Closed-walk bounds for the Γ-matrix Kitaev model on a bond-depleted square lattice, K = (1, 1)

Spins 3/2, each with five anticommuting Hermitian matrices Γ that square to 1, sit on an infinite square lattice with 1/4 of its bonds removed. Its 2D cell has eight sites (A1 to A4, B1 to B4), and A3(1,0) is A3 shifted by (1,0) cells. Each cell's twelve bonds form two symmetry classes:
class 1, K₁ = 1: A1–B1, A1–B4, A2–B2, A2–B3, A3–B2, A3–B3, A4–B1, A4–B4 (making squares)
class 2, K₂ = 1: A1–A2, A1–A3(1,0), A2–A4(0,1), A3–A4(−1,1) (making squares)
A site uses a different Γ for each of its bonds in H = Σ K ΓᵢΓⱼ. Bound the ground-state energy per site, e, without assuming a flux sector.

Bounds are rounded outwards (lower ones down, upper ones up), and any percentage after “over” down. Gaps come from the printed bounds.

Kitaev's mapping turns H into free Majorana fermions with conserved bond signs uᵢⱼ = −uⱼᵢ = ±1. For the best signs, e = −⟨|ε|⟩/2, averaged over the eigenvalues ε of Mᵢⱼ = iKuᵢⱼ. Row sums show |ε| ≤ 4. The moments μₙ = ⟨εⁿ⟩ count closed walks, and odd loops cancel against their reverses. Let w₁, w₂ be the mean product of iu around these loops, from −1 (π flux) to 1:
w₁: A1–B1–A4–B4, two squares a cell
w₂: A1–A2–A4(0,1)–A3(1,0), one square a cell
With ΣK² = 4 at A1 and 2 at B1,
  μ₂ = 3
  μ₄ = 17 + 2w₁ + w₂
  μ₆ = 114 + 24w₁ + 18w₂
  μ₈ = 828 + 248w₁ + 220w₂ + 16v
where −1 ≤ v ≤ 1 averages the four further loops a cell that 8 steps can trace.

Cauchy–Schwarz gives e ≥ −√μ₂/2 ≥ −0.8661. An even polynomial that touches t = |ε| from above at 1 and 5/2 uses more:
  1475 + 2211t² − 272t⁴ + 16t⁶ − 3430t = (t − 1)²(2t − 5)²(59 + 28t + 4t²) ≥ 0.
Averaging gives 3430⟨|ε|⟩ ≤ 5308 − 160w₁ + 16w₂, which is at most 5484, at w₁ = −1 and w₂ = 1. So e ≥ −1371/1715 > −0.7995.

For a trial sector, take u = 1 along each bond as listed, but −1 on A1–B4, A2–B2 and A3–A4(−1,1), repeated in every cell. Then w₁ = −1 and w₂ = −1, and this sector has μ₄ = 14 and μ₆ = 72. Hölder's inequality gives e ≤ −√(μ₂³/μ₄)/2 ≤ −0.6943, and polynomials under |ε| of degree at most 8, 12, 16 and 60 give −0.7905, −0.7905, −0.7905 and −0.7905. An uncertified band sum is −0.7906.

Any even polynomial above |ε| on [0, 4] bounds e from below once every loop is given its worst flux. A linear program picks one of each degree, and Sturm's theorem checks it. The last two columns describe the uncertified optimum, and like the gap they use the loop relations.
degree | loop types | e ≥ | with loop relations | relative gap to −0.7905 | touches at t | w₁, w₂
2 | 0 | −0.8661 | −0.8661 | 9.6% | 1.7 | –
4 | 2 | −0.8429 | −0.8429 | 6.6% | 1.6, 4.0 | −1, −1
6 | 2 | −0.7966 | −0.7966 | 0.77% | 1.1, 2.5 | −1, 0.09
8 | 3 | −0.7965 | −0.7947 | 0.53% | 1.1, 2.5, 4.0 | −1, 0.21
10 | 4 | −0.7907 | −0.7907 | 0.025% | 0.9, 2.2, 2.6 | −1, −0.67
12 | 15 | −0.7907 | −0.7906 | 0.013% | 0.9, 2.3, 2.7 | −1, −1
14 | 27 | −0.7907 | −0.7906 | 0.013% | 0.9, 2.3, 2.8 | −1, −1
16 | 58 | −0.7907 | −0.7906 | 0.013% | 0.9, 2.3, 2.8 | −1, −1
18 | 111 | −0.7907 | −0.7906 | 0.013% | 0.9, 1.2, 2.3, 2.8 | −1, −1
The 7186 loop relations at degree 18 are among the linear inequalities that follow when two loops' signs fix that of a third.

The best lower bound is the table's entry for degree 12 with loop relations, from a separate polynomial that isn't printed. So −0.7906 ≤ e ≤ −0.7905. At degree 18 with the loop relations, w₁ ≥ −0.99 would force e ≥ −0.7902, so over 99% of those squares have π flux; and w₂ ≥ −0.89 would force e ≥ −0.7904, so over 94% of those squares have π flux.